Three proposed lower bounds for masses 1, 1 and 4 and charges −1, −1 and 3/2

In the 3D continuum (ħ = 1), three particles with masses 1, 1 and 4 and charges −1, −1 and 3/2 have
H = p₁²/2 + p₂²/2 + p₃²/8 + 1/r₁₂ − 3/(2r₁₃) − 3/(2r₂₃).
E is the bottom of the spectrum at zero total momentum, with no exchange symmetry imposed.
Test these claims.
(a) Give each attracted particle half of p₃²/8, for reduced masses 8/9 and 8/9, and drop the repulsion: E ≥ −(8/9)·(3/2)²/2 − (8/9)·(3/2)²/2.
(b) With reduced masses the bare state is exp(−1.2r₁₃ − 1.2r₂₃), where ⟨r₁₂⟩ = 175/96. Bazley's projection gives E ≥ −1.8 + min(1/(175/96), 0.675).
(c) Particle 1 has at least −0.9, and screens particle 2's attraction from 3/2 to 1/2, so E ≥ −0.9 − 0.8·(1/2)²/2.

Final and intermediate bounds are rounded outwards (lower ones down, upper ones up) unless marked otherwise, with their coefficients rounded in the safe direction. Gaps come from the printed bounds.

1. A trial state. Any state's mean energy bounds E from above. Put r₁₂ = x + y, r₁₃ = x + z, r₂₃ = y + z, with volume r₁₂r₁₃r₂₃ dx dy dz. For the weight exp(−αx − βy − γz), let Π = αβγ. In units of 1/Π³, the overlap (the integral of 1) is 2(α + β + γ)(αβ + αγ + βγ) − 4Π, and the integral of 1/r₁₂ is 2α²β² + (α + β + γ)Π. By parts, ψ = e^(−F) has ⟨p²⟩ = ⟨∇²F⟩/2. Between two exponentials with exponents a, b and a′, b′ at a particle, its p² gives (a + b)(a′ + b′) − (ab′ + a′b)(1 − cos θ), with θ the angle there, and the integral of 1 − cos θ₁ is 4α²(β + γ). Take ψ = φ + χ, with φ = exp(−2r₁₃ − r₂₃) and χ = exp(−r₁₃ − 2r₂₃).
φ² has (α, β, γ) = (4, 2, 6), Π = 48 and overlap 2·12·44 − 4·48 = 864. 1/r₁₂ gives 2·8² + 576 = 704, 1/r₁₃ gives 2·24² + 576 = 1728 and 1/r₂₃ gives 2·12² + 576 = 864.
Then p₁² gives 2·1728 = 3456, p₂² gives 864 and p₃² gives 2·1728 + 864 = 4320. The kinetic energy is (1/2)·3456 + (1/2)·864 + (1/8)·4320 = 2700 and the net attraction is −704 + (3/2)·1728 + (3/2)·864 = 3184.
φχ has (α, β, γ) = (3, 3, 6), Π = 54 and overlap 2·12·45 − 4·54 = 864. 1/r₁₂ gives 2·9² + 648 = 810, 1/r₁₃ gives 2·18² + 648 = 1296 and 1/r₂₃ gives 2·18² + 648 = 1296. The three 1 − cos θ give 324, 324 and 864.
Then p₁² gives 2·864 = 1728, p₂² gives 2·864 = 1728 and p₃² gives 9·864 − 5·864 = 3456. The kinetic energy is (1/2)·1728 + (1/2)·1728 + (1/8)·3456 = 2160 and the net attraction is −810 + (3/2)·1296 + (3/2)·1296 = 3078.
χ² mirrors φ², so φχ counts with the relative weight (8/9)³ = 512/729. The sums are about 1470.81 for the norm, 4217.04 for the kinetic energy and 5345.78 for the attraction.
Multiplying the exponents by λ gives ⟨H⟩ ≤ 2.8672λ² − 3.6345λ. At λ ≈ 0.6338, E ≤ −3.6345²/(4·2.8672) ≤ −1.151.

2. A bound that holds. Dropping p₃²/8 leaves the masses 1 and 1 around a fixed centre. Without 1/r₁₂ the ground state is exp(−3r₁₃/2 − 3r₂₃/2), at −9/8 − 9/8 = −9/4, and the next level is 27/32 higher. The bare ground state has ⟨r₁₂⟩ = 35/(16·(3/2)) = 35/24, so by Cauchy–Schwarz 1/r₁₂ is at least 1/(35/24) times its projector. That lifts this one state and leaves the next level where it is.
E ≥ −9/4 + min(1/(35/24), 27/32) = −219/140 ≥ −1.565.

3. The claims.
(a) comes to −2, and is sound. The two atoms don't commute, but a sum of operators is at least the sum of their minima.
(b) comes to about −1.251, which the bounds here don't decide. The argument fails. That state isn't an eigenfunction without repulsion. The term (1/4)p₁·p₂ takes both signs, and a correlated state can make it negative.
(c) comes to −1, and is false: the trial state lies at least 0.151 below it. By Newton's theorem 1/r₂₃ is the most that a spherical cloud can repel, so this is an upper bound.

Result: −1.565 ≤ E ≤ −1.151. Relative to the trial state's total binding, 1.151, the gaps are 36.0% (Bazley) and 73.8% (claim (a)).